Onsager's lower bound for Pm³⁺

The promethium ion Pm³⁺ has 58 electrons and a fixed nucleus, with H = Σᵢ(−½∇ᵢ² − 61/rᵢ) + W (continuum, nonrelativistic, atomic units), where W sums 1/rᵢⱼ over 1653 pairs. Bound its lowest energy E by replacing W with a one-electron potential.

Bounds are rounded outwards (lower ones down, upper ones up). Gaps and percentages come from the printed numbers.

The Hartree–Fock determinant [Xe] 4f⁴ ⁵I gives E ≤ −9653. Its repulsion, 3523, is a spherical Hartree energy of 3740 less X = 217 for exchange and self-interaction. Dropping W leaves hydrogenic shells with 2, 8, 18 and 30 electrons, so E ≥ −61²(2/2 + 8/8 + 18/18 + 30/32) ≥ −14652.

Smear each electron into a unit cloud ∝ exp(−|x − xᵢ|²/s²). By Newton's theorem two clouds repel by at most 1/rᵢⱼ, and the 58 clouds minus any screening charge σ have positive Coulomb energy, a square that we drop. If σ is a sum of Gaussians with charges q and radii a,

W ≥ Σᵢu(rᵢ) − D,  u(r) = Σq erf(r/√(a² + s²))/r − 1/(√(2π)s),  D = ΣΣqq′/√(π(a² + a′²)).

The electrons are now independent, so E is at least the sum of the 58 lowest levels of −½∇² − 61/r + u, less D. One Gaussian, with q = 43.1, a = 0.23 and s = 0.073, makes u = 43.1 erf(r/√0.058229)/r − 1/(0.073√(2π)) and D = 43.1²/(0.23√(2π)) ≤ 3222.09. Sturm counts bound the levels from below, per electron: 1s² −1665.35, 2s² −281.23, 2p⁶ −277.91, 3s² −62.03, 3p⁶ −57.36, 3d¹⁰ −46.72, 4s² −25.86, 4p⁶ −23.99, 4d¹⁰ −20.32, 5s² −16.44, 4f¹⁰ −15.66, so E ≥ −7084.38 − 3222.09 ≥ −10307.

Mean radii run from 0.025 to 1.7, so let each electron take, at each r, the allowed s that makes u largest. Each row refits the parameters (the first four rows start from the later ones), and its gap is measured from −9653.

Gaussians in σ | total charge | allowed widths | E ≥ | gap | gap/X | seconds
1 | 43.1 | 0.073 | −10307 | 654 | 3.01 | 1
5 | 57.71 | 0.062 | −10094 | 441 | 2.03 | 1
4 | 58 | 0.039, 0.14 | −9944 | 291 | 1.34 | 1
5 | 58.11 | 0.029, 0.07, 0.2 | −9899 | 246 | 1.13 | 2
1 | 43.1 | all | −10165 | 512 | 2.36 | 0.7
2 | 53.5 | all | −9899 | 246 | 1.13 | 0.9
3 | 55.8 | all | −9866 | 213 | 0.982 | 2
4 | 57.4 | all | −9862 | 209 | 0.963 | 3
5 | 57.8 | all | −9861 | 208 | 0.959 | 4

Of the first row's gap, more Gaussians alone remove 33%, free widths alone 22%, and both 68%.

With the single width 0.062, (q, a) = (0.91, 0.063), (5.6, 0.081), (17.1, 0.18), (21.1, 0.51), (13, 1.3) gives D ≤ 3442.68 and, per electron, the lower bounds 1s² −1637.09, 2s² −268.08, 2p⁶ −261.09, 3s² −62.32, 3p⁶ −57.36, 3d¹⁰ −46.03, 4s² −17.92, 4p⁶ −15.91, 4d¹⁰ −11.93, 5s² −8.56, 5p⁶ −7.99, 4f⁴ −7.23, so E ≥ −6650.56 − 3442.68 ≥ −10094.

The last row's (q, a) = (1.7, 0.024), (5.7, 0.069), (16, 0.18), (22.4, 0.51), (12, 1.2) gives D ≤ 3702.58 (the unrounded sum of self-energies near 48.0, 188, 567, 392, 47.9 and cross terms near 150, 169, 84.2, 19.2, 534, 280, 64.2, 748, 179, 233). At a few radii, with one term for each Gaussian and the smeared electron's self-energy last, adding the terms as rounded:

r | best s | u(r) | screened charge 61 − ru
0.01 | 0.016 | 64 + 90 + 100 + 50 + 11 − 25 = 290 | 58.1
0.03 | 0.021 | 46 + 84 + 99 + 49 + 11 − 19 = 270 | 52.9
0.1 | 0.042 | 16.9 + 52.4 + 88.9 + 48.8 + 11.3 − 9.5 = 208.8 | 40.1
0.3 | 0.10 | 5.7 + 19.0 + 51.2 + 43.7 + 11.0 − 4.0 = 126.6 | 23.0
1 | 0.33 | 1.70 + 5.70 + 16.00 + 21.95 + 8.93 − 1.21 = 53.07 | 7.9
3 | 1.2 | 0.57 + 1.90 + 5.33 + 7.46 + 3.95 − 0.33 = 18.88 | 4.4

Its lowest levels, beside those of the bare nucleus:

subshell | electrons | −61²/2n² | level ≥ | running sum
1s | 2 | −1861 | −1584.55 | −3169.10
2s | 2 | −465 | −253.70 | −3676.50
2p | 6 | −465 | −242.01 | −5128.56
3s | 2 | −207 | −57.32 | −5243.20
3p | 6 | −207 | −51.97 | −5555.02
3d | 10 | −207 | −41.72 | −5972.22
4s | 2 | −116 | −12.75 | −5997.72
4p | 6 | −116 | −10.64 | −6061.56
4d | 10 | −116 | −6.82 | −6129.76
5s | 2 | −74.4 | −2.88 | −6135.52
5p | 6 | −74.4 | −2.26 | −6149.08
4f | 4 | −116 | −2.14 | −6157.64

So E ≥ −6157.64 − 3702.58 ≥ −9861, and the gap of 208 is 2.2% of the upper bound's size and 5.9% of the repulsion. Deleting each Gaussian in turn, without refitting, costs 60, 307, 985, 612 and 69.

Evaluating each step in the determinant splits the gap (uncertified):

source | first row | last row
smearing | 255 | 90
square: clouds about their spherical mean | 183 | 114
square: that mean minus σ | 183 | 1
the rest: orbital relaxation, mesh and rounding | 33 | 3

The hole energy, u minus the potential of σ, stands in for exchange. Per electron:

orbital | ⟨r⟩ | s there | exchange | hole energy | ratio
1s | 0.025 | 0.020 | −21.2 | −32.3 | 1.5
2s | 0.11 | 0.045 | −8.52 | −14.9 | 1.7
2p | 0.090 | 0.040 | −8.43 | −16.5 | 2.0
3s | 0.28 | 0.094 | −4.08 | −7.39 | 1.8
3p | 0.27 | 0.091 | −3.94 | −7.73 | 2.0
3d | 0.24 | 0.082 | −3.72 | −8.09 | 2.2
4s | 0.62 | 0.20 | −1.96 | −3.59 | 1.8
4p | 0.64 | 0.20 | −1.80 | −3.55 | 2.0
4d | 0.69 | 0.22 | −1.47 | −3.31 | 2.3
4f | 0.86 | 0.27 | −1.12 | −2.61 | 2.3
5s | 1.5 | 0.53 | −0.635 | −1.35 | 2.1
5p | 1.7 | 0.61 | −0.503 | −1.20 | 2.4

Summed over the determinant's electrons, hole energies overshoot exchange by 22, 61, 73, 38 and 5.6 in shells n = 1, 2, 3, 4 and 5. The gap is 116 times the 4f orbital's binding energy, 1.79, far too coarse for ionization energies.